Certifying the spin gap of the cation of bicyclo[6.2.0]decapentaene in the Pariser–Parr–Pople model

The neutral parent is C₁₀H₈, with the SMILES C1=CC=CC2=C(C=C1)C=C2. Its 10 carbons, numbered in that order, have one π orbital each, and the 11 bonds are 1–2–…–8, 9–10, 1–8, 5–10 and 6–9. The Hamiltonian is H = −t Σ hᵢⱼ + U Σ nᵢ↑nᵢ↓ + Σ Vᵢⱼ(nᵢ − 1)(nⱼ − 1), where hᵢⱼ = Σσ (c†ᵢσ cⱼσ + h.c.) hops along a bond. Here t = 2.4 eV and U = 11.26 eV. The geometry is idealized as flat, with bonds of 1.4 Å and regular rings. The last sum has each pair of atoms once. At r Å apart, Vᵢⱼ is Ohno's form U/√(1 + (Ur/14.4)²) rounded to 0.01 eV, which at the shortest distances gives 7.59 eV at 1.40 Å, 6.11 eV at 1.98 Å and 4.99 eV at 2.59 Å.

For nine π electrons in this finite lattice model, E(S) is the lowest energy with total spin S. Which spin lies lowest, and by how much?

Bounds are rounded outwards (lower ones down, upper ones up). Gaps and percentages come from the rounded numbers.

The Hückel levels are ±5.6049, ±4.1149, ±3.4796, ±1.5856 and ±0.6258 eV, so nine free electrons leave an open shell, with one in the orbital at −0.6258 eV. Atom by atom, the frontier orbital is (0.28, −0.28, −0.35, 0.19, 0.40, −0.40, −0.19, 0.35, −0.32, 0.32) at −0.6258 eV. The table has the first four of the five possible spins.

S | multiplets | free electrons | E(S) ≤ (Lanczos vector)
1/2 | 27,720 | −30.20 | −23.952
3/2 | 19,800 | −27.98 | −22.345
5/2 | 4,950 | −22.92 | −18.328
7/2 | 440 | −15.32 | −12.512

The trial states suggest Δ = E(3/2) − E(1/2) ≈ 1.607 eV, but a positive lower bound on Δ needs a lower bound on E(3/2) above −23.952 eV. We minimize ⟨H⟩ over moments for which ⟨A†B⟩ is a positive semidefinite matrix, and verify the dual solution in interval arithmetic. The sector enters as ⟨A†Z⟩ = 0 for Z = Σnᵢ − 9 and the total Sᶻ − S and S⁺, which annihilate a multiplet's top state. Moments are averaged over the symmetry (1↔2, 3↔8, 4↔7, 5↔6, 9↔10). Rung 0 draws A and B from 1, cᵢσ, nᵢ, nᵢ↑nᵢ↓, cᵢ↑cᵢ↓ and the spins Sᵢ, and each later rung adds a family, all together with adjoints, spin-rotated images and i ↔ j.

rung | added | moments | seconds | E(1/2) ≥ | E(3/2) ≥ | Δ ≥ | Δ ≤
0 | – | 325 and 325 | 0.4 | −32.167 | −29.843 | −5.891 | 9.822
1 | nᵢ↓cᵢ↑ on the 10 atoms | 465 and 465 | 0.5 | −29.079 | −27.214 | −3.262 | 6.734
2 | c†ᵢσ cⱼσ′ and cᵢσ cⱼσ′ on the 11 bonds | 1351 and 1351 | 8.3 | −26.287 | −24.161 | −0.209 | 3.942
3 | Sᶻᵢcⱼ↑ + S⁻ᵢcⱼ↓ on the 11 bonds | 1875 and 1875 | 15 | −25.858 | −23.875 | 0.077 | 3.513
4 | nᵢcⱼ↑ on the 11 bonds | 2751 and 2751 | 39 | −25.301 | −23.431 | 0.521 | 2.956
5 | c†ⱼ↓cᵢ↑cᵢ↓ on the 11 bonds | 3939 and 3939 | 67 | −25.176 | −23.297 | 0.655 | 2.831

Rung 3 is the first to prove Δ > 0, and the last bracket is 135% as wide as the expected gap. For the other spins, rung 1 without the condition on S⁺ gives E(S) ≥ −22.775 eV for all S ≥ 5/2. So the ground state is a doublet, and these bounds put every other spin at least 0.655 eV higher. The differences of each rung's two lower bounds, 1.865, 2.126, 1.983, 1.870 and 1.879 eV from rung 1 on, are only estimates. At rung 3, a rotation-invariant mixture with only ⟨S²⟩ ≥ 15/4 has 847 moments and gives E(3/2) ≥ −25.775 eV, a loss of 1.900 eV. Keeping Sᶻ = 3/2 but dropping the condition on S⁺ gives −23.877 eV, a loss of 0.002 eV.

Some uncertified moments at rung 5, beside the symmetry-averaged trial states', are:

moment | S = 1/2, optimum | S = 1/2, trial | S = 3/2, optimum | S = 3/2, trial
⟨Sᶻ₁⟩ | 0.034 | 0.030 | 0.128 | 0.122
⟨Sᶻ₃⟩ | 0.051 | 0.081 | 0.118 | 0.118
⟨Sᶻ₄⟩ | 0.019 | −0.009 | 0.119 | 0.094
⟨Sᶻ₅⟩ | 0.066 | 0.102 | 0.155 | 0.189
⟨Sᶻ₉⟩ | 0.080 | 0.046 | 0.230 | 0.228
⟨h₁₂⟩ | 1.191 | 1.224 | 1.121 | 1.199
⟨h₁₈⟩ | 1.178 | 1.175 | 1.081 | 1.032
⟨h₃₄⟩ | 1.177 | 1.163 | 1.183 | 1.290
⟨h₄₅⟩ | 1.194 | 1.255 | 0.982 | 0.921
⟨h₅₆⟩ | 0.690 | 0.572 | 0.817 | 0.861
⟨h₅,₁₀⟩ | 0.918 | 0.868 | 0.877 | 0.812
⟨h₉,₁₀⟩ | 1.117 | 1.311 | 0.896 | 1.011
electrons per orbital at −3.4796 | 1.954 | 1.938 | 1.889 | 1.933
electrons per orbital at −1.5856 | 1.627 | 1.855 | 1.080 | 1.014
electrons per orbital at −0.6258 | 1.051 | 0.970 | 1.006 | 0.992
electrons per orbital at 0.6258 | 0.267 | 0.121 | 0.788 | 0.970
electrons per orbital at 1.5856 | 0.099 | 0.103 | 0.279 | 0.079

For the plain Hubbard model on the same graph, in units of t, the first rungs give these lower bounds on Δ.

model | E(1/2) ≤ | E(3/2) ≤ | difference | rung 1 | rung 2 | rung 3
Hubbard, U = 1t | −10.741 | −9.987 | 0.754 | 0.573 | 0.589 | 0.663
Hubbard, U = 2t | −9.219 | −8.588 | 0.631 | 0.069 | 0.161 | 0.361
Hubbard, U = 4t | −7.055 | −6.592 | 0.463 | −0.782 | −0.512 | −0.143